Exact dimer ground states of a spin-½ chain with two dimers per cell

Each cell n ∈ ℤ has spins aₙ, bₙ, cₙ and dₙ of length ½ (ħ = 1), in that order. With Tₙ = aₙ + bₙ and Uₙ = cₙ + dₙ,

H = D + λV, D = Σₙ [0.5 Tₙ² + 0.5 Uₙ²], V = Σₙ [dₙ·Tₙ₊₁ + dₙ·Tₙ + cₙ₊₁·Uₙ].

Singlets on these dimers have energy 0. Bracket the range −λ₋ ≤ λ ≤ λ₊ in which no state is lower.

Bounds are rounded outwards (lower ones down, upper ones up). Percentages come from the printed bounds.

If C is a spin, or a sum of spins, outside a dimer of total spin T, and has length at most ℓ, then −r T²/2 ≤ C·T ≤ ℓ T²/2, with r = 1 for ℓ = ½ and ℓ + 1 otherwise, the triplet being the worst case. H ≥ 0 as long as each dimer's term in D pays for its terms in λV.

For λ > 0, the terms of V, grouped by dimer, obey (dₙ₋₁ + dₙ)·Tₙ ≥ −2 Tₙ²/2 and cₙ₊₁·Uₙ ≥ −Uₙ²/2, so λ₊ ≥ 1/2. H is also the sum of the translates of

0.3 T₂² + 0.2 T₃² + 0.1 U₁² + 0.4 U₂² + λ[0.15 d₁·T₂ + 0.85 d₂·T₃ + d₂·T₂ + 0.45 c₂·U₁ + 0.55 c₃·U₂],

which on c₁…c₃ first turns negative at |λ| = 0.7510 for total spin ½, 0.7750 for 3/2, 0.8822 for 5/2 and 1.5061 for 7/2 (and no sooner for any other), so λ₊ ≥ 0.751.

Any state with ⟨λV⟩ < 0 wins once |λ| > ⟨D⟩/|⟨V⟩|. Trial states that gained little or nothing are left out. As a product state that repeats every cell, couple a₁ with b₁ to a singlet, so that ⟨a₁·b₁⟩ = −3/4; likewise d₁ with c₂. Per cell this has ⟨D⟩ = 3/4 and ⟨V⟩ = −3/4, so λ₊ ≤ 1. The best state of a finite run, with singlets elsewhere, gives λ₊ ≤ 0.8730 on c₁…d₂ (total spin 0) and 0.8360 on c₁…d₃ (0). Matrix-product states of bond dimension χ give λ₊ ≤ 1.1267/1.3827 ≤ 0.8149 (χ = 8) and 1.0809/1.3397 ≤ 0.8069 (χ = 16). The shares printed above for c₁…c₃ are rounded, so its optimized bound below is higher. Sharing each term among its copies in a cluster, equally or optimally, gives these lower bounds on λ₊:

best cluster tried of each length | equal shares | optimized | short of 0.8069 by | time
c₁…d₂ | 0.616 | 0.634 | 21% | 0.02 s
a₁…c₂ | 0.701 | 0.701 | 13% | 0.02 s
a₁…d₂ | 0.525 | 0.707 | 12% | 0.03 s
c₁…c₃ | 0.562 | 0.753 | 6.7% | 0.05 s
c₁…d₃ | 0.669 | 0.753 | 6.7% | 0.1 s
a₁…c₃ | 0.650 | 0.774 | 4.1% | 0.4 s
a₁…d₃ | 0.622 | 0.775 | 4.0% | 2 s

So 0.775 ≤ λ₊ ≤ 0.8069. The lower bound comes from the row a₁…d₃, and the upper from the state with χ = 16, by separate certificates that are not printed.

For λ < 0, the terms of −V, grouped by dimer, obey −(dₙ₋₁ + dₙ)·Tₙ ≥ −Tₙ²/2 and −cₙ₊₁·Uₙ ≥ −(1/2) Uₙ²/2, so λ₋ ≥ 1. H is also the sum of the translates of

0.5 T₂² + (1/3) U₁² + (1/6) U₂² + λ[d₁·T₂ + d₂·T₂ + c₂·U₁],

which on c₁…d₂ first turns negative at |λ| = 5.0308 for total spin 0, 1.2792 for 1, 1.2847 for 2 and 1.3333 for 3, so λ₋ ≥ 1.279.

As a product state that repeats every cell, point a₁, b₁, c₁, d₁ up. Per cell this has ⟨D⟩ = 2 and ⟨V⟩ = 3/2, so λ₋ ≤ 4/3. Matrix-product states give λ₋ ≤ 1.3329/1.0151 ≤ 1.3131 (χ = 8). Clusters give these lower bounds on λ₋:

best cluster tried of each length | equal shares | optimized | short of 1.3131 by | time
c₁…d₂ | 1.267 | 1.279 | 2.6% | 0.03 s
b₁…d₂ | 1.267 | 1.279 | 2.6% | 0.03 s
a₁…d₂ | 0.956 | 1.288 | 1.9% | 0.04 s
d₁…d₃ | 1.100 | 1.288 | 1.9% | 0.07 s
c₁…d₃ | 1.238 | 1.294 | 1.5% | 0.2 s
b₁…d₃ | 1.238 | 1.294 | 1.5% | 0.5 s
a₁…d₃ | 1.098 | 1.295 | 1.4% | 3 s

So 1.295 ≤ λ₋ ≤ 1.3131. The lower bound comes from the row a₁…d₃, and the upper from the state with χ = 8, by separate certificates that are not printed.